The third gap of the optical superlattice 1.5 cos 2x − 2 cos 4x

An atom on the infinite line has H = −d²/dx² + V with V = 1.5 cos 2x − 2 cos 4x, of period π, in recoil units. Bound the gap between bands 3 and 4.

Bounds are rounded outwards (lower ones down, upper ones up). Percentages, and bounds on the gap for this V, come from the printed numbers.

V is even, so by Floquet theory gap n lies between the levels aₙ and bₙ that grow out of cos nx and sin nx. Here they are a₃ and b₃, of antiperiod π. Adding the amplitudes gives V ≥ v = −3.5.

a₃ is the second level among cos x, cos 3x, cos 5x, …, where
V cos x = 0.75 cos x − 0.25 cos 3x − cos 5x
V cos 3x = −0.25 cos x + 0.75 cos 5x − cos 7x
V cos 5x = −cos x + 0.75 cos 3x + 0.75 cos 7x − cos 9x
V cos 7x = −cos 3x + 0.75 cos 5x + 0.75 cos 9x − cos 11x
Twice the mean of f(H − E)g, for f and g up to cos 7x, is the matrix

  [1.75 − E, −0.25, −1, 0]
  [−0.25, 9 − E, 0.75, −1]
  [−1, 0.75, 25 − E, 0.75]
  [0, −1, 0.75, 49 − E]

At E = 8.9439 its pivots in Gaussian elimination (exact in sign) are −7.19, 0.0648, 6.69 and −0.110. As two are negative, min–max gives a₃ < 8.9439. On the omitted waves H − E ≥ q² + v − E, where q ≥ 9 is the wave number. So the Schur complement is at least the matrix minus Σ uuᵀ/(q² + v − E), with u each wave's column of couplings. For the lower bound take E = 8.9437:

omitted | u | denominator
cos 9x | (0, 0, −1, 0.75) | 81 − 3.5 − 8.9437 = 68.5563
cos 11x | (0, 0, 0, −1) | 121 − 3.5 − 8.9437 = 108.5563

The entries that change are
(3, 3): 16.0563 − 1/68.5563 ≈ 16.04171
(3, 4): 0.75 + 0.75/68.5563 ≈ 0.76094
(4, 4): 40.0563 − 0.5625/68.5563 − 1/108.5563 ≈ 40.03888

The pivots become −7.19, 0.0650, 6.70 and 0.0758. As only one is negative, a₃ ≥ 8.9437.

b₃ is the second level among sin x, sin 3x, sin 5x, …, where
V sin x = −0.75 sin x + 1.75 sin 3x − sin 5x
V sin 3x = 1.75 sin x + 0.75 sin 5x − sin 7x
V sin 5x = −sin x + 0.75 sin 3x + 0.75 sin 7x − sin 9x
V sin 7x = −sin 3x + 0.75 sin 5x + 0.75 sin 9x − sin 11x
Up to sin 7x the matrix is

  [0.25 − E, 1.75, −1, 0]
  [1.75, 9 − E, 0.75, −1]
  [−1, 0.75, 25 − E, 0.75]
  [0, −1, 0.75, 49 − E]

At E = 9.2926 its pivots are −9.04, 0.0461, 9.10 and −0.0842. As two are negative, b₃ < 9.2926. For the lower bound take E = 9.2924:

omitted | u | denominator
sin 9x | (0, 0, −1, 0.75) | 81 − 3.5 − 9.2924 = 68.2076
sin 11x | (0, 0, 0, −1) | 121 − 3.5 − 9.2924 = 108.2076

The entries that change are
(3, 3): 15.7076 − 1/68.2076 ≈ 15.69294
(3, 4): 0.75 + 0.75/68.2076 ≈ 0.76100
(4, 4): 39.7076 − 0.5625/68.2076 − 1/108.2076 ≈ 39.69011

The pivots become −9.04, 0.0463, 9.11 and 0.149. As only one is negative, b₃ ≥ 9.2924.

So 0.3485 ≤ b₃ − a₃ ≤ 0.3489. With other numbers of waves in each sector:

waves | a₃ | b₃ | uncertainty/gap | time
2 | [8.932, 9.009] | [9.286, 9.338] | 37% | 2 ms
3 | [8.941, 8.971] | [9.290, 9.319] | 17% | 2 ms
4 | [8.943750, 8.943827] | [9.292496, 9.292546] | 0.036% | 2 ms
5 | [8.9437538, 8.9437604] | [9.2924979, 9.2925042] | 0.0037% | 2 ms
6 | [8.94375406, 8.94375408] | [9.29249814, 9.29249816] | 1.1×10⁻⁵% | 2 ms

The gap therefore lies in [0.34874406, 0.34874410].

Perturbatively, a₃ − b₃ is about twice the amplitude for scattering from wave number −3 to 3. Keeping only forward steps:
−3 → −1 → 1 → 3: 0.75×0.75×0.75/(8×8) ≈ 0.00659
−3 → −1 → 3: 0.75×(−1)/8 ≈ −0.0938
−3 → 1 → 3: (−1)×0.75/8 ≈ −0.0938
Twice their sum is about −0.362, which is 1.04 times the true value.

Changing one amplitude:

amplitude of cos 4x | a₃ − b₃
2 | [0.369, 0.370]
0 | [0.0130, 0.0131]
−1 | [−0.172, −0.171]
−2 | [−0.349, −0.348]
−4 | [−0.660, −0.659]
−6 | [−0.906, −0.905]

The change of sign proves that gap 3 closes for some amplitude between −1 and 0.